The hyperfine ground state of an organic radical with 24 nuclei

A spin 1/2, S₁, has H = Σ A S₁·I (model values, MHz) with 1 × ¹⁴N (I = 1, A = 60), 4 × ¹H (I = 1/2, A = 24), 2 × ¹H (I = 1/2, A = 15), 9 × ¹H (I = 1/2, A = 10), 6 × ¹⁹F (I = 1/2, A = 6) and 2 × ¹H (I = 1/2, A = 2). Bound the lowest energy E₀.

Bounds are rounded outwards (lower ones down, upper ones up), term by term in the sums for δ. Errors come from the printed bounds.

E₀ is at least the sum of the minima of H's parts, and for spins a ≤ b a dot product lies between −a(b+1) and ab. Nucleus by nucleus, E₀ ≥ −60×(1/2)×(1 + 1) − 4×24×(1/2)×(1/2 + 1) − 2×15×(1/2)×(1/2 + 1) − 9×10×(1/2)×(1/2 + 1) − 6×6×(1/2)×(1/2 + 1) − 2×2×(1/2)×(1/2 + 1) = −252.

Call the groups' total spins S₂ to S₇. A star of bonds has no sign problem, so by Perron–Frobenius the ground state has each at its largest size, K = 1 for S₂, 4×1/2 = 2 for S₃, 2×1/2 = 1 for S₄, 9×1/2 = 9/2 for S₅, 6×1/2 = 3 for S₆ and 2×1/2 = 1 for S₇. Lieb–Mattis gives its total spin, S = |1 + 2 + 1 + 9/2 + 3 + 1 − 1/2| = 12. The collinear state gives E₀ ≤ −(1/2)×(60×1 + 24×2 + 15×1 + 10×9/2 + 6×3 + 2×1) = −94, and group by group E₀ ≥ −60×(1/2)×(1 + 1) − 24×(1/2)×(2 + 1) − 15×(1/2)×(1 + 1) − 10×(1/2)×(9/2 + 1) − 6×(1/2)×(3 + 1) − 2×(1/2)×(1 + 1) = −152.5.

Slice the couplings into nested layers, each with one coupling to a sum of spins S(…):
  36 S₁·S₂ ≥ −36×(1/2)×(1 + 1) = −36
  9 S₁·S(2,3) ≥ −9×(1/2)×(3 + 1) = −18
  5 S₁·S(2,3,4) ≥ −5×(1/2)×(4 + 1) = −12.5
  4 S₁·S(2,3,4,5) ≥ −4×(1/2)×(17/2 + 1) = −19
  4 S₁·S(2…6) ≥ −4×(1/2)×(23/2 + 1) = −25
  2 S₁·S(2…7) ≥ −2×(1/2)×(25/2 + 1) = −13.5
So E₀ ≥ −124.

For spin 1/2 and A > 0 the ground state has every group up and the central spin down, mixed with single flip-flops. Its energy is −ΣAK/2 − δ, where the secular equation reads δ = Σ A²K/(2ΣAK + 2δ − A). Here 2ΣAK = 376 and A²K = 60²×1 = 3600, 24²×2 = 1152, 15²×1 = 225, 10²×9/2 = 450, 6²×3 = 108, 2²×1 = 4. The right side falls with δ, so upper and lower bounds alternate, starting from half the largest A:
  δ ≤ 30 gives δ ≥ 3600/376 + 1152/412 + 225/421 + 450/426 + 108/430 + 4/434 ≥ 9.57 + 2.79 + 0.53 + 1.05 + 0.25 + 0.009 = 14.199
  δ ≥ 14.199 gives δ ≤ 3600/344.398 + 1152/380.398 + 225/389.398 + 450/394.398 + 108/398.398 + 4/402.398 ≤ 10.46 + 3.03 + 0.58 + 1.15 + 0.28 + 0.01 = 15.51
  δ ≤ 15.51 gives δ ≥ 3600/347.02 + 1152/383.02 + 225/392.02 + 450/397.02 + 108/401.02 + 4/405.02 ≥ 10.374 + 3.007 + 0.573 + 1.133 + 0.269 + 0.009 = 15.365
  δ ≥ 15.365 gives δ ≤ 3600/346.73 + 1152/382.73 + 225/391.73 + 450/396.73 + 108/400.73 + 4/404.73 ≤ 10.383 + 3.01 + 0.575 + 1.135 + 0.27 + 0.01 = 15.383
So E₀ ≥ −(376/4 + 15.383) = −109.383, and E₀ ≤ −109.365.

From above, couple spins of sizes a and b to c (a ⊗ b → c), step by step. In a coupled state Sᵢ acts as gᵢS(X) (projection theorem), with g = 1 at first. Joining X to Y adds the energy G times the product S(X)·S(Y), where G = Σ A gᵢgⱼ over the bonds between them:
  Align S(2,3,4,5) to 17/2: g = 2/17 for spin 1, 4/17 for spin 2 and 9/17 for spin 9/2.
  Align S(6,7) to 4: g = 1/4 for spin 1 and 3/4 for spin 3.
  S₁ with S(2,3,4,5), 1/2 ⊗ 17/2 → 8: product (72 − 0.75 − 80.75)/2 = −4.75, G = 60×(2/17) + 24×(4/17) + 15×(2/17) + 10×(9/17) = 336/17, energy −1596/17; g scales by (0.75 − 4.75)/72 = −1/18 and 19/18.
  S(1…5) with S(6,7), 8 ⊗ 4 → 12: product (156 − 72 − 20)/2 = 32, G = 6×(−1/18)×(3/4) + 2×(−1/18)×(1/4) = −5/18, energy −80/9.
So E₀ ≤ −1596/17 − 80/9 < −102.77, with S = 12.

Diagonalizing 7 states certifies −109.3795 ≤ E₀ ≤ −109.3794 MHz. Measured from the upper end, and relative to the 15.3794 that it gains below the collinear state, the errors are 927% for nuclei, 280% for groups, 95.1% for layers, 0.023% for δ's lower bound on E₀ and 43% for the coupled state. At total Sᶻ = 12, ⟨Sᶻ⟩ ≈ −0.421 for S₁, 0.945 for S₂, 1.986 for S₃, 0.997 for S₄, 4.495 for S₅, 2.999 for S₆ and 1.000 for S₇, which add up to it apart from rounding.